Is there a complete gap above band 7 of a square lattice with plane group p4mm?

An atom in the infinite continuum has H = −∇² + V with

V = −6 cos x cos y + 2 (cos 2x + cos 2y) + 4 (cos 2x cos y + cos x cos 2y).

Lengths are in units of a/2π and energies of (2πħ/a)²/2m, for a square of side a. Reciprocal vectors G = (h, j) have integer entries, and |G|² = h² + j². Bound Δ = min E₈(k) − max E₇(k), over the whole Brillouin zone of the primitive cell.

Bounds are rounded outwards (lower ones down, upper ones up), and squared distances are rounded up. Percentages and bounds on Δ come from the printed numbers, unless marked “before rounding” or “by slope”.

Term by term V ≥ −(6×1 + 2×2 + 4×2) = −18, and subdividing the cell proves V ≥ v = −10.1. Treated as separate oscillators (uncertified), the wells give Δ ≈ 0.64.

well at (in units of π) | per primitive cell | V | curvatures κ | quanta √(2κ) | lowest level
(1, 1) | 1 | −10.0 | 18.0, 18.0 | 6.00, 6.00 | −4.0
(0.38, 0.38) | 4 | −5.9 | 7.00, 17.0 | 3.74, 5.83 | −1.1

Symmetry and time reversal leave 1/8 of the zone, a triangle with corners Γ = (0, 0), X = (1/2, 0) and M = (1/2, 1/2), where |k|² ≤ 1/2. Plane waves up to a cutoff give upper bounds. On the rest H(k) ≥ d(G) = (|G| − |k|max)² − 10.1. If every d exceeds 0.6, subtracting Σ V|G⟩⟨G|V/(d − 0.6) over them (Schur) gives a lower matrix, whose levels below 0.6 are lower bounds at every k. Where a coarse search puts the edges, the two matrices give:

G² up to | waves | least d | E₇ at X | E₈ at Γ
2 | 9 | (√4 − 0.707)² − 10.1 ≈ −8.4 | ≤ 3.251, no lower bound | ≤ 5.001, no lower bound
5 | 21 | (√8 − 0.707)² − 10.1 ≈ −5.6 | ≤ 0.995, no lower bound | ≤ 0.899, no lower bound
13 | 45 | (√16 − 0.707)² − 10.1 ≈ 0.7 | [−5.493, 0.338] | [−4.154, 0.656]
29 | 97 | (√32 − 0.707)² − 10.1 ≈ 14.4 | [0.1047, 0.1143] | [0.4510, 0.4554]
53 | 177 | (√58 − 0.707)² − 10.1 ≈ 37.6 | [0.109223, 0.109244] | [0.453319, 0.453329]

With 177 waves, the symmetry points and corners show that Δ ≤ 0.454 − 0.109 = 0.345:

k | levels for V = 0 | lower bands, roughly | E₇ | E₈
Γ | 0, 1 (×4), 2 (×4) | −4.62, −2.22, −1.78, −1.78, −1.09, −0.06 | [−0.064, −0.063] | [0.453, 0.454]
X | 1/4 (×2), 5/4 (×4), 9/4 (×2) | −4.62, −2.23, −1.76, −1.76, −1.17, −0.09 | [0.109, 0.110] | [0.470, 0.471]
M | 1/2 (×4), 5/2 (×8) | −4.62, −2.22, −1.78, −1.78, −1.08, −0.04 | [−0.043, −0.042] | [0.479, 0.480]

In between, use that H(k) − |k|² is affine in k. Cut the domain into six cells and freeze the seven lowest states of each centre. Their top Ritz value is at least E₇ and convex in k, so the corners prove E₇ ≤ 0.165:

corners | top Ritz value there
Γ, (1/4, 0), (1/4, 1/4) | 0.011, 0.045, 0.105
(1/4, 0), (3/8, 1/8), (1/4, 1/4) | 0.069, 0.078, 0.035
(1/4, 0), X, (3/8, 1/8) | 0.058, 0.157, 0.086
(1/4, 1/4), (3/8, 1/8), (1/2, 1/4) | 0.034, 0.083, 0.073
(1/4, 1/4), (1/2, 1/4), M | 0.108, 0.059, 0.031
(3/8, 1/8), X, (1/2, 1/4) | 0.082, 0.165, 0.080

For E₈, cut the domain afresh, and in each cell add to the lower matrix a large multiple of the projector on the centre's seven lowest states. That has rank seven, so the least eigenvalue μ is still at most E₈. For any point c, μ − |k − c|² is concave in k, so its least value at the corners bounds the whole cell. With rounded entries this gives E₈ ≥ 0.408:

corners | μ there | c | squared distance to c | least difference
Γ, (1/4, 0), (1/8, 1/8) | 0.438, 0.446, 0.452 | (0.11, 0) | 0.013, 0.020, 0.016 | 0.425
(1/8, 1/8), (1/4, 0), (1/4, 1/4) | 0.451, 0.447, 0.453 | (0.25, 0.11) | 0.016, 0.013, 0.020 | 0.433
(1/4, 0), (3/8, 1/8), (1/4, 1/4) | 0.447, 0.463, 0.453 | (0.25, 0.11) | 0.013, 0.016, 0.020 | 0.433
(1/4, 0), X, (3/8, 1/8) | 0.446, 0.454, 0.463 | (0.36, 0) | 0.013, 0.020, 0.016 | 0.433
(1/4, 1/4), X, (1/2, 1/4) | 0.437, 0.442, 0.462 | (0.37, 0.13) | 0.029, 0.034, 0.032 | 0.408
(1/4, 1/4), (1/2, 1/4), M | 0.437, 0.462, 0.448 | (0.36, 0.36) | 0.025, 0.032, 0.040 | 0.408

Conversely, E₇ ≥ 0.109223 at X and E₈ ≤ 0.453329 at Γ, so Δ ≤ 0.344106. The slack is the distance to that, as a share of its size. Now bisect the worst cell repeatedly, each half keeping its parent's bound if that is better. Here the corner values and distances aren't rounded. For comparison, the last column uses only that √(E + 10.1) has slope at most 1 in k, with at least as many cells.

cells | max E₇ ≤ | min E₈ ≥ | Δ ≥ | slack | time | Δ ≥, by slope
1 + 1 | 0.308 | 0.226 | −0.082 | 124% | 27 ms | −4.367
6 + 6 | 0.165 | 0.408 | 0.243 | 29% | 0.2 s | −1.918
24 + 24 | 0.1094 | 0.4498 | 0.3404 | 1.1% | 0.7 s | −0.738
100 + 100 | 0.109244 | 0.453319 | 0.344075 | 0.0090% | 3.2 s | −0.143

So 0.344075 ≤ Δ ≤ 0.344106, and the gap is complete. Before rounding, the cutoff's uncertainty in the two levels behind the upper bound makes up nearly all of this interval. Discarding the cells whose bounds rule them out puts the maximum within 0.0079 of X and the minimum within 0.14 of Γ, up to symmetry, so the gap is indirect. The oscillator estimate is about 1.9 times the gap.

The same proof at other depths gives:

V scaled by | max E₇ | min E₈ | Δ
0.25 | [2.206, 2.208] | [1.854, 1.855] | [−0.354, −0.351]
0.5 | [1.744, 1.745] | [1.578, 1.579] | [−0.167, −0.165]
0.75 | [1.101, 1.102] | [1.100, 1.101] | [−0.002, 0.000]
1 | [0.109223, 0.109244] | [0.453319, 0.453329] | [0.344075, 0.344106]

The gap opens between 0.5 and 1 times this depth.